A vacancy with 6 nuclei, in a field

An electron spin 1/2 has H = 90 Sᶻ + Σ A S·I (model values, MHz) with 3 × ¹⁴N (I = 1, A = 10) and 3 × ¹⁴N (I = 1, A = −20). Bound the lowest energy E at M = Sᶻ + Σ Iᶻ = −9/2, −1/2 and 7/2.

Bounds are rounded outwards (lower ones down, upper ones up), and the pieces' minima and the coefficients in Hψ/ψ are rounded down. Gains and percentages come from the printed bounds.

A star of bonds has no sign problem, so by Perron–Frobenius each group's total spin K is maximal in the lowest state, K = (3, 3). Give each a piece A S·K + βSᶻ − μm, with m = Sᶻ + Kᶻ. These sum to H − μM if Σβ = 90 + μ, and then E ≥ μM + the sum of their minima. Their lower Breit–Rabi levels are −A/4 − μm − ½√(A²(K+½)² + 2Aβm + β²), or AK/2 ± β/2 − μm in the stretched states m = ±(K+½). With μ = 0, β = (90, 0) gives E ≥ −61.290 − 30.000 = −91.29 at every M.

Barta's bound is E ≥ min Hψ/ψ for any ψ > 0, with the off-diagonal elements made negative. View a group as 2K qubits with n up, and take ψ = Π zⁿ. To the diagonal energy, flip-flops add −Σ|A|z(2K − n)/2 with the electron up, and −Σ|A|n/(2z) with it down.

M = −9/2. The basis state Sᶻ = −1/2, Kᶻ = (−1, −3) gives E ≤ −(90 − 10×1 + 20×3)/2 = −70. With μ = −5.8 the minima are:
  A = 10, β = 112, at m = −3/2: −2.5 − 8.7 − ½√(35² − 3360 + 112²) ≥ −62.213
  A = −20, β = −27.8, at m = −7/2 (stretched): −30 + 13.9 − 20.3 ≥ −36.400
So E ≥ −62.213 − 36.400 + 26.1 = −72.513. With z = (3.1, 0.602), Hψ/ψ is at least:
  electron up, Σn = 1: −69.12 + 20.5n₁ − 3.98n₂, least at (0, 1): −73.1
  electron down, Σn = 2: −60 − 6.613n₁ − 6.612n₂, least at (2, 0): −73.226
So E ≥ −73.226 by Barta. Diagonalizing 5 states certifies [−72.5074, −72.5073], with ⟨Kᶻ⟩ ≈ (−1.08, −2.94).

M = −1/2. The basis state Sᶻ = −1/2, Kᶻ = (3, −3) gives E ≤ −(90 + 10×3 + 20×3)/2 = −90. With μ = −4 the minima are:
  A = 10, β = 107, at m = 5/2: −2.5 + 10 − ½√(35² + 5350 + 107²) ≥ −59.627
  A = −20, β = −21, at m = −7/2 (stretched): −30 + 10.5 − 14 ≥ −33.500
So E ≥ −59.627 − 33.500 + 2 = −91.127. With z = (3.4, 0.61), Hψ/ψ is at least:
  electron up, Σn = 5: −78.6 + 22n₁ − 3.9n₂, least at (0, 5): −98.1
  electron down, Σn = 6: −60 − 6.471n₁ − 6.394n₂, least at (6, 0): −98.826
So E ≥ −98.826 by Barta. Diagonalizing 13 states certifies [−91.12201, −91.12200], with ⟨Kᶻ⟩ ≈ (2.97, −2.97).

M = 7/2. The basis state Sᶻ = −1/2, Kᶻ = (3, 1) gives E ≤ −(90 + 10×3 − 20×1)/2 = −50. With μ = 9 the minima are:
  A = 10, β = 5, at m = 5/2: −2.5 − 22.5 − ½√(35² + 250 + 5²) ≥ −44.365
  A = −20, β = 94, at m = 1/2: 5 − 4.5 − ½√(70² − 1880 + 94²) ≥ −53.943
So E ≥ −44.365 − 53.943 + 31.5 = −66.808. With z = (5.35, 4.17), Hψ/ψ is at least:
  electron up, Σn = 9: −350.7 + 31.75n₁ + 31.7n₂, least at (3, 6): −65.25
  electron down, Σn = 10: −60 − 5.935n₁ + 7.601n₂, least at (6, 4): −65.206
So E ≥ −65.25 by Barta. Diagonalizing 7 states certifies [−62.1263, −62.1262], with ⟨Kᶻ⟩ ≈ (2.91, 0.99).

Each bound's distance from the upper end of E's enclosure, relative to that end's gain below the basis state. The last two bounds optimize a log ψ that is quadratic in the n's:
M | gain | pieces | Barta | quadratic, lower | quadratic, upper
−9/2 | 2.5073 | 0.23% | 29% | −72.5074 (<0.01%) | −72.5073 (<0.01%)
−1/2 | 1.122 | 0.45% | 687% | −91.12246 (0.041%) | −91.12187 (0.012%)
7/2 | 12.1262 | 39% | 26% | −62.44 (2.6%) | −62.1229 (0.027%)